A one-dimensional cluster ABC with contact forces

The real line holds one particle A of mass 3, one particle B of mass 2 and one particle C of mass 2. H = Σpᵢ²/2mᵢ + Σgᵢⱼδ(xᵢ − xⱼ) over three pairs (ħ = 1), where g(AB) = −3, g(AC) = 1 and g(BC) = −3. Is ABC stable, and where is the bottom E of its spectrum?

Decimal bounds, including those on the margin of stability, are rounded outwards (lower ones down, upper ones up). Percentages come from the printed bounds.

A pair of reduced mass μ has the cusp exp(−κ|x|), with κ = −μg: κ(AB) = 3 × 6/5 = 18/5, κ(AC) = −1 × 6/5 = −6/5 and κ(BC) = 3 × 1 = 3. So AB is bound at −½ × 18/5 × 3 = −27/5 and BC is bound at −½ × 3 × 3 = −9/2.

Hall–Post: the internal kinetic energy is the sum of the pairs' relative ones with weights (mᵢ + mⱼ)/7, and each weight divides that pair's energy. Dropping the AC repulsion leaves E ≥ −(27/5)/(5/7) − (9/2)/(4/7) = −3087/200 = −15.4350.

Barta: E is at least the least Hψ/ψ of any positive ψ. The product ψ of the three cusps cancels every δ, and decays in each gap at the rate a = Σκ of the pairs spanning it. With vᵢ = −∂ᵢ ln ψ/mᵢ, the three orderings up to reflection have
ordering | a | v | Hψ/ψ = −Σ½mv² | probability
ABC | 12/5, 9/5 | −4/5, 3/10, 9/10 | −24/25 − 9/100 − 81/100 = −93/50 | 11/18
ACB | 12/5, 33/5 | −4/5, −21/10, 33/10 | −24/25 − 441/100 − 1089/100 = −813/50 | 1/6
BAC | 33/5, 9/5 | −33/10, 8/5, 9/10 | −1089/100 − 96/25 − 81/100 = −777/50 | 2/9
The least value, in ACB, proves E ≥ −813/50 = −16.2600. The probabilities go as 1/Πa, and averaging gives E ≤ −73/10 = −7.3000.

The v need not be a gradient. Squaring ∂ᵢ + mᵢvᵢ proves E ≥ −max Σ½mv² whenever the separation speeds of two neighbours, before and after their exchange, add up to at least −2g: 6 for AB, −2 for AC and 6 for BC. The optimum rounds to this, with v reversed and negated in mirror images.
ordering | v | Σ½mv²
ABC | −1.73, 0.41, 2.19 | 9.45355
ACB | −0.46, −1.76, 2.46 | 9.4666
BAC | −2.56, 1.3, 0.6 | 9.4486
In BAC, for instance, BA has 3.86 + 2.14 = 6 with ABC and AC has −0.7 − 1.3 = −2 with BCA. Hence E ≥ −9.4666.

For an upper bound, let the rate in a gap depend freely on the two groups that it separates: a = 3.5 for A–BC, 5.9 for B–AC and 2.8 for C–AB.
ordering | probability | v | Σ½mv² | contacts Σga
ABC | 0.4836 | −7/6, 0.35, 1.4 | 4.124 | −10.5 − 8.4 = −18.9
ACB | 0.2295 | −7/6, −1.2, 2.95 | 12.18 | 3.5 − 17.7 = −14.2
BAC | 0.2869 | −2.95, 31/30, 1.4 | 12.26 | −17.7 + 2.8 = −14.9
The unrounded entries give E ≤ −8.3645, and sums of 3, 8 and 24 such functions give −8.5080, −8.6486 and −8.6719 (0.73 s).

Against E ≤ −8.6719, relative gaps are 78% for Hall–Post, 88% for Barta and 9.0% for the unrounded v, whose bound is −9.4558 (9 ms). Dropping the AC repulsion lowers that to −10.775. Uncertified, the optimum's multipliers (and the trial state) give probability 0.344 (0.438) to ABC, 0.349 (0.312) to BAC and 0.307 (0.250) to ACB, while ⟨δ⟩ is 3.57 (3.46) for AB, 0.85 (1.46) for AC and 3.01 (2.81) for BC.

Thresholds are −27/5 for C + AB, −9/2 for A + BC and 0 for B + AC. So ABC is stable, by at least 3.2719 and at most 4.0558, against C + AB.